Young-diagram inequalities for an SU(3) strip with three sites, one triangle and one pentagon per cell

For each n ∈ ℤ, the sites aₙ, bₙ and cₙ have three states (colours), P swaps two sites, and

H = Σₙ [2 P(aₙ, bₙ) + P(aₙ, cₙ) + P(cₙ, aₙ₊₁) + P(bₙ, bₙ₊₁) + P(cₙ, cₙ₊₁)].

Bound the ground-state energy per cell, e, in exact rationals.

Bounds and percentage ranges are rounded outwards (lower ends down, upper ends up), but values after ≈ are rounded to the nearest. The gap and percentages come from the printed bounds.

Averaged over n, let x = ⟨P(aₙ, bₙ)⟩, y = ⟨P(aₙ, cₙ) + P(cₙ, aₙ₊₁)⟩/2, z = ⟨P(bₙ, bₙ₊₁)⟩ and u = ⟨P(cₙ, cₙ₊₁)⟩, so that e = 2x + 2y + z + u. A block here is two groups of sites, with one coupling inside each and one between them. The sum P(A) of all swaps in a group equals Σ(column − row) over the boxes of its Young diagram, which has at most three rows and is written by row lengths. The swaps across are P(A; B) = P(A ∪ B) − P(A) − P(B), and α⊗β → γ gives the diagrams of A, B and A ∪ B. A block's lowest level, averaged over its images under the lattice's symmetries, is a linear inequality on the means, and a linear program combines these.

Single bonds give x ≥ −1, y ≥ −1, z ≥ −1 and u ≥ −1, so e ≥ −2 − 2 − 1 − 1 = −6. Such blocks of three gain nothing in x, y, z and u alone.

Blocks of four sites:
- P(c₁, b₂, c₂; a₂) is least for [21]⊗[1] → [211], at −2 − 0 = −2, so x + 2y ≥ −2 (the last optimum had −3).
- P(b₁, a₂, b₃; b₂) is least for [21]⊗[1] → [211], at −2 − 0 = −2, so x + 2z ≥ −2 (was −3).
- P(c₁, a₂, c₃; c₂) is least for [21]⊗[1] → [211], at −2 − 0 = −2, so y + 2u ≥ −2 (was −3).
Then e = (3/4)x + (3/4)(x + 2y) + (1/2)(x + 2z) + (1/2)(y + 2u) ≥ −3/4 − 3/2 − 1 − 1 = −17/4 = −4.25. An optimal point is x = −1, y = −1/2, z = −1/2, u = −3/4.

Blocks of five sites:
- P(c₁, a₂, a₃, c₃; c₂) is least for [22]⊗[1] → [221], at −2 − 0 = −2, tied with [31]⊗[1] → [311], so y + u ≥ −1 (was −5/4).
Then e = x + (1/2)(x + 2y) + (1/2)(x + 2z) + (y + u) ≥ −1 − 1 − 1 − 1 = −4. An optimal point is x = −1, y = −1/2, z = −1/2, u = −1/2. Such blocks of six gain nothing in x, y, z and u alone.

Bring in the uncoupled p = ⟨P(bₙ, cₙ) + P(cₙ, bₙ₊₁)⟩/2, which must cancel in the end:
- P(c₁, a₂, b₂, c₂) is least in [211], at −1 − 2 + 1 = −2, so x + 2y + u + 2p ≥ −2.
- 2P(b₁, c₁; a₁) − P(b₁, c₁) is least for [11]⊗[1] → [111], at 2(−3 + 1) − (−1) = −3, tied with [2]⊗[1] → [21], so 2x + 2y − p ≥ −3.
Then e = (1/2)x + (1/5)(x + 2y + u + 2p) + (2/5)(2x + 2y − p) + (1/2)(x + 2z) + (4/5)(y + u) ≥ −1/2 − 2/5 − 6/5 − 1 − 4/5 = −39/10 = −3.9. An optimal point is x = −1, y = −2/5, z = −1/2, u = −3/5, p = 1/5.

Bring in the uncoupled q = ⟨P(aₙ, bₙ₊₁) + P(bₙ, aₙ₊₁)⟩/2, r = ⟨P(bₙ, cₙ₊₁) + P(cₙ, bₙ₊₂)⟩/2 and t = ⟨P(bₙ, bₙ₊₂)⟩, which must cancel in the end:
- 4P(b₁, c₁, c₂, b₃; a₂, b₂) + P(b₁, c₁, c₂, b₃) + 7P(a₂, b₂) is least for [211]⊗[11] → [222], at 4(−3 + 2 + 1) + (−2) + 7×(−1) = −9, tied with [22]⊗[2] → [222], [31]⊗[11] → [321] and [4]⊗[11] → [411], so 7x + 8y + 8z + u + 10p + 8q + 2r + t ≥ −9.
- 2P(b₁, a₂; b₂) − P(b₁, a₂) is least for [11]⊗[1] → [111], at 2(−3 + 1) − (−1) = −3, tied with [2]⊗[1] → [21], so 2x + 2z − q ≥ −3.
- 3P(b₁, a₂, b₃; b₂) − P(b₁, a₂, b₃) is least for [21]⊗[1] → [211], at 3(−2 − 0) − 0 = −6, tied with [3]⊗[1] → [31], so 3x + 6z − 2q − t ≥ −6.
- −2P(c₁, c₂; b₁) + P(c₁, c₂) is least for [11]⊗[1] → [21], at −2(0 + 1) + (−1) = −3, tied with [2]⊗[1] → [3], so u − 2p − 2r ≥ −3.
- P(b₁, c₂) is ±1, so r ≤ 1.
Then e = (27/65)x + (1/26)(7x + 8y + 8z + u + 10p + 8q + 2r + t) + (24/65)(2x + 2y − p) + (3/13)(2x + 2z − q) + (1/26)(3x + 6z − 2q − t) + (62/65)(y + u) + (1/130)(u − 2p − 2r) − (4/65)r ≥ −27/65 − 9/26 − 72/65 − 9/13 − 3/13 − 62/65 − 3/130 − 4/65 = −249/65 ≈ −3.8308. An optimal point is x = −1, y = −2/5, z = −28/65, u = −3/5, p = 1/5, q = 9/65, r = 1, t = 9/65.

All two-group blocks of up to six among seven consecutive sites (ordered a₁, b₁, c₁, a₂, …), with 13 unknowns, give e ≥ −3.8128 from 13 inequalities, a separate certificate that is not printed. The uncoupled p, q, r and t were picked with hindsight, by trying subsets of the means in this program's certificate.

From above, take products of antisymmetrized blocks. A swap is −1 inside one, and between blocks its mean is the chance of equal colours. Periods of 1, 2, 3 and 4 cells were searched.
- Single sites, repeated every two cells: give colour 1 to a₁, a₂, colour 2 to b₁, c₁ and colour 3 to b₂, c₂. Then x = 0, y = 0, z = 0 and u = 0, so e ≤ 0.
- Pairs, repeated every four cells: antisymmetrize a₁b₁ in colours {1, 2}, c₁c₂ in colours {1, 3}, a₂b₂ in colours {2, 3}, a₃b₃ in colours {1, 2}, c₃c₄ in colours {2, 3} and a₄b₄ in colours {1, 3}. Then x = −1, y = 1/4, z = 1/4 and u = (−2×1 + 2×1/4)/4 = −3/8, so e ≤ −13/8 = −1.625.
- Up to three sites, repeated every cell: antisymmetrize a₁b₁c₁ in a singlet. Then x = −1, y = (1/3 − 1)/2 = −1/3, z = 1/3 and u = 1/3, so e ≤ −2.

Numerically, weighted clusters of 9 sites certify e ≥ −3.264 (0.8 s for the best cluster tried), and a matrix-product state of bond dimension 32 certifies e ≤ −3.012 (3 s). The gap between the rational bounds −3.8128 (from all two-group blocks) and −2 is 1.81, about 36% of the best upper bound's depth below the infinite-temperature energy of 2. By the numerical bounds, the rational lower bound's own error is 30 to 45% of that gap.

The matrix-product state has x = −0.7643, y = −0.4022, z = −0.3272, u = −0.3522, p = 0.3060, q = 0.1327, r = 0.3763 and t = 0.4568 (uncertified). Its excess over −249/65, which includes its own error, is the sum of each inequality's slack times its multiplier:

inequality | slack | multiplier | product
x ≥ −1 | 0.2357 | 27/65 | 0.0979
7x + 8y + 8z + u + 10p + 8q + 2r + t ≥ −9 | 2.7935 | 1/26 | 0.1074
2x + 2y − p ≥ −3 | 0.3610 | 24/65 | 0.1333
2x + 2z − q ≥ −3 | 0.6843 | 3/13 | 0.1579
3x + 6z − 2q − t ≥ −6 | 1.0217 | 1/26 | 0.0393
y + u ≥ −1 | 0.2456 | 62/65 | 0.2343
u − 2p − 2r ≥ −3 | 1.2832 | 1/130 | 0.0099
r ≤ 1 | 0.6237 | 4/65 | 0.0384

These products, from the rounded means, add up to 0.8184.

With coupling J on the y, z and u bonds, e = 2x + 2Jy + Jz + Ju. Keep to coupled pairs. Other blocks then matter too:
- 2P(c₁, c₂; a₂) − P(c₁, c₂) is least for [11]⊗[1] → [111], at 2(−3 + 1) − (−1) = −3, tied with [2]⊗[1] → [21], so 4y − u ≥ −3.

J | optimal x, y, z, u | e ≥
0 to 2 | −1, −1/2, −1/2, −1/2 | −2 − 2J
2 to 4 | −2/5, −4/5, −4/5, −1/5 | −4/5 − (13/5)J
4 to 8 | 0, −4/5, −1, −1/5 | −(14/5)J